Bose–Hubbard model on the zigzag chain at fixed chemical potential: moment bootstrap

Each site of the infinite zigzag chain (short bonds join i to i + 1, and long bonds i to i + 2) holds any number of bosons, n = b†b. A site has 2 short bonds and 2 long bonds.
H = −Σ_short (b_i†b_j + h.c.) − 0.1 Σ_long (b_i†b_j + h.c.) + Σ n_i(n_i − 1).
Bound e, the lowest energy per site over all particle numbers.

Bounds and proved ranges are rounded outwards (lower ends down, upper ends up). Gaps come from the rounded bounds.

For a first lower bound, dropping (b_i − b_j)†(b_i − b_j) ≥ 0 from every bond leaves n(n − 1) − 2.2n on each site. For n = 0, 1, 2, … this convex function starts 0, −2.2, −2.4, −0.6, 3.2, so e ≥ −2.4.

Trial states give the upper bounds −1.5408 from a mean-field product with ⟨n⟩ = 1.33 and |⟨b⟩| = 1.11; −1.5982 from a product of clusters of 4 sites; −1.6289, −1.6437, −1.6452 and −1.6453 from matrix-product states of bond dimension 2, 4, 8 and 12.

The bootstrap works with the moments of a large periodic lattice's ground state, which stays a ground state when averaged over the space group, complex conjugation and the global phase. Let 1 be a neighbour of site 0 across a short bond and 2 be a neighbour across a long bond, and average over the choices. Then
e = ⟨b†²b²⟩ − 2⟨b₀†b₁⟩ − 0.2⟨b₀†b₂⟩.
Minimizing this under constraints that the ground state obeys gives a lower bound. For any operators O, the matrix ⟨O†O′⟩ is positive (positivity), and ⟨[H, O]⟩ = 0 (stationarity). As no O can lower the energy, the matrix G(O, O′) = ½⟨O†[H, O′] + O′†[H, O]⟩ is positive too (stability). For example,
G(b, b) = −2⟨b†²b²⟩ + 2⟨b₀†b₁⟩ + 0.2⟨b₀†b₂⟩
G(b†, b†) = 4⟨n⟩ + 2⟨b†²b²⟩ − 2⟨b₀†b₁⟩ − 0.2⟨b₀†b₂⟩
G(n, n) = 2⟨b₀†b₁⟩ + 0.2⟨b₀†b₂⟩
G(b², b²) = −2⟨b†²b²⟩ − 4⟨b†³b³⟩ + 4⟨b₀†²b₀b₁⟩ + 0.4⟨b₀†²b₀b₂⟩
G(b†b², b†b²) = −2⟨b†²b²⟩ − 6⟨b†³b³⟩ − 2⟨b†⁴b⁴⟩ + 4⟨b₀†²b₀b₁⟩ + 0.4⟨b₀†²b₀b₂⟩ + 2⟨b₀†³b₀²b₁⟩ + 0.2⟨b₀†³b₀²b₂⟩
G(b†², b†²) = 4 + 32⟨n⟩ + 26⟨b†²b²⟩ + 4⟨b†³b³⟩ − 8⟨b₀†b₁⟩ − 0.8⟨b₀†b₂⟩ − 4⟨b₀†²b₀b₁⟩ − 0.4⟨b₀†²b₀b₂⟩
G(b, b†b²) = −2⟨b†²b²⟩ − 2⟨b†³b³⟩ + 2⟨b₀†²b₀b₁⟩ + 0.2⟨b₀†²b₀b₂⟩

The first rung is positivity for the operators 1, b₀², b₀³, and b, b† and n on site 0 and its 4 neighbours. Later rungs add stationarity and stability, which grow with the moments in use, and these groups of operators with their adjoints (not counting any that the first rung has):
hops (8 operators): b_i†b_j, n_j on bonds at site 0
far (48 operators): b within seven steps
two-step (20 operators): b_i†b_k for two-step paths that contain site 0, other than the hops
cubics (42 operators): b_i, n_i b_i, n_i b_j, b_i†b_j² on the hops' bonds
pairs (17 operators): b_i², b_i b_j there
quartics (25 operators): b_i†²b_i², b_i†²b_i b_j, n_i n_j there
integers: ⟨O†(n₀ − m)(n₀ − m − 1)O′⟩ is positive, for m = 0…3 and O of degree 2 or less
Each dual certificate is checked in interval arithmetic. Its residual is controlled by a priori bounds ⟨b†ᵏbᵏ⟩ ≤ 2.1, 2.4, 3.6, 5.9, … for k = 1, 2, …, which follow from G(bᵏ, bᵏ) ≥ 0.

Each row keeps the earlier constraints. Where there was a choice, the first column shows the gap that each candidate would leave, and the best was taken. Gaps to −1.6453 are relative to the size of the best trial state's hopping energy, which is 2.80.
gap if added | added | moments | largest matrix | e ≥ | gap | seconds (other candidates excluded)
– | first rung | 11 | 6 | −2.5601 | 33% | 0.03
– | stationarity and stability | 17 | 6 | −2.5601 | 33% | 0.03
hops 4.8%, far 33%, two-step 6.3%, cubics 5.6%, pairs 33%, quartics 26%, integers 27% | hops | 84 | 14 | −1.7792 | 4.8% | 0.07
far 4.8%, two-step 3.5%, cubics 2.7%, pairs 3.5%, quartics 2.3%, integers 4.8% | quartics | 221 | 39 | −1.7101 | 2.3% | 0.1
far 2.3%, two-step 1.4%, cubics 2.1%, pairs 2.3%, integers 2.3% | two-step | 407 | 59 | −1.6850 | 1.4% | 0.4
far 1.4%, cubics 1.2%, pairs 1.4%, integers 1.4% | cubics | 589 | 59 | −1.6793 | 1.2% | 1
far 0.71%, pairs 1.2%, integers 1.2% | far | 1170 | 59 | −1.6653 | 0.71% | 6
pairs 0.71%, integers 0.71% | integers | 1191 | 59 | −1.6653 | 0.71% | 5
– | pairs | 1191 | 59 | −1.6651 | 0.71% | 6
The last rung has 175 stationarity equations. Its gap is 2.7%* without quartics, 2.3% without stability, 1.3% without cubics, 1.2% without far, 1.1% without two-step, 0.93% without hops, 0.76% without stationarity and still 0.71% without integers or without pairs. An asterisk means that the solver stalled short of the optimum, and the entry is the best that was certified with those constraints or some of them.

Some optimal moments of the first and last rungs follow. They are uncertified, and quantities at an optimum use their unrounded values. Extremizing a moment on the last rung, with the energy held below the best trial state's, proves a range for it. A dash marks a first-rung moment that isn't in e, or a range that wasn't calculated.
moment | first rung | last rung | proved range
⟨n⟩ | 1.60 | 1.37 | 1.29 to 1.45
⟨b†²b²⟩ | 0.96 | 1.14 | 0.99 to 1.32
⟨b₀†b₁⟩ | 1.60 | 1.28 | 1.20 to 1.36
⟨b₀†b₂⟩ | 1.600 | 1.223 | –
⟨n₀n₁⟩ | – | 1.691 | –
⟨b†³b³⟩ | – | 0.540 | –
At the last optimum, G(b, b†b²)² ≤ G(b, b) G(b†b², b†b²) reads 0.456² ≤ 0.522 × 1.74. The density is strictly between 1 and 2, which excludes a Mott insulator of integer filling. Maximizing e under the same constraints, with no trial state, gives e ≤ −0.5576. In all, −1.6651 ≤ e ≤ −1.6453. Fitted to the last rung's moments, the operator A ≈ b₀ + 0.33n₀b₀ − 0.73 Σ_short b_j + 0.26 Σ_long b_j + 0.021n₀ Σ_short b_j − 0.021n₀ Σ_long b_j − 0.22 Σ_short n_j b_j + 0.028 Σ_long n_j b_j has ⟨A†A⟩ = 0.00078 before rounding, against 1.4 for its first term alone, so its square is a nearly tight constraint.

With stationarity, stability, hops, quartics and two-step added, at other chemical potentials:
coefficient of Σ n | e ≥ | trial state's e | ⟨n⟩
1 | −0.579 | −0.548 | 0.64 to 0.94
1/2 | −1.064 | −1.028 | 0.91 to 1.22
−1/2 | −2.440 | −2.394 | 1.43 to 1.75
−1 | −3.326 | −3.276 | 1.70 to 2.01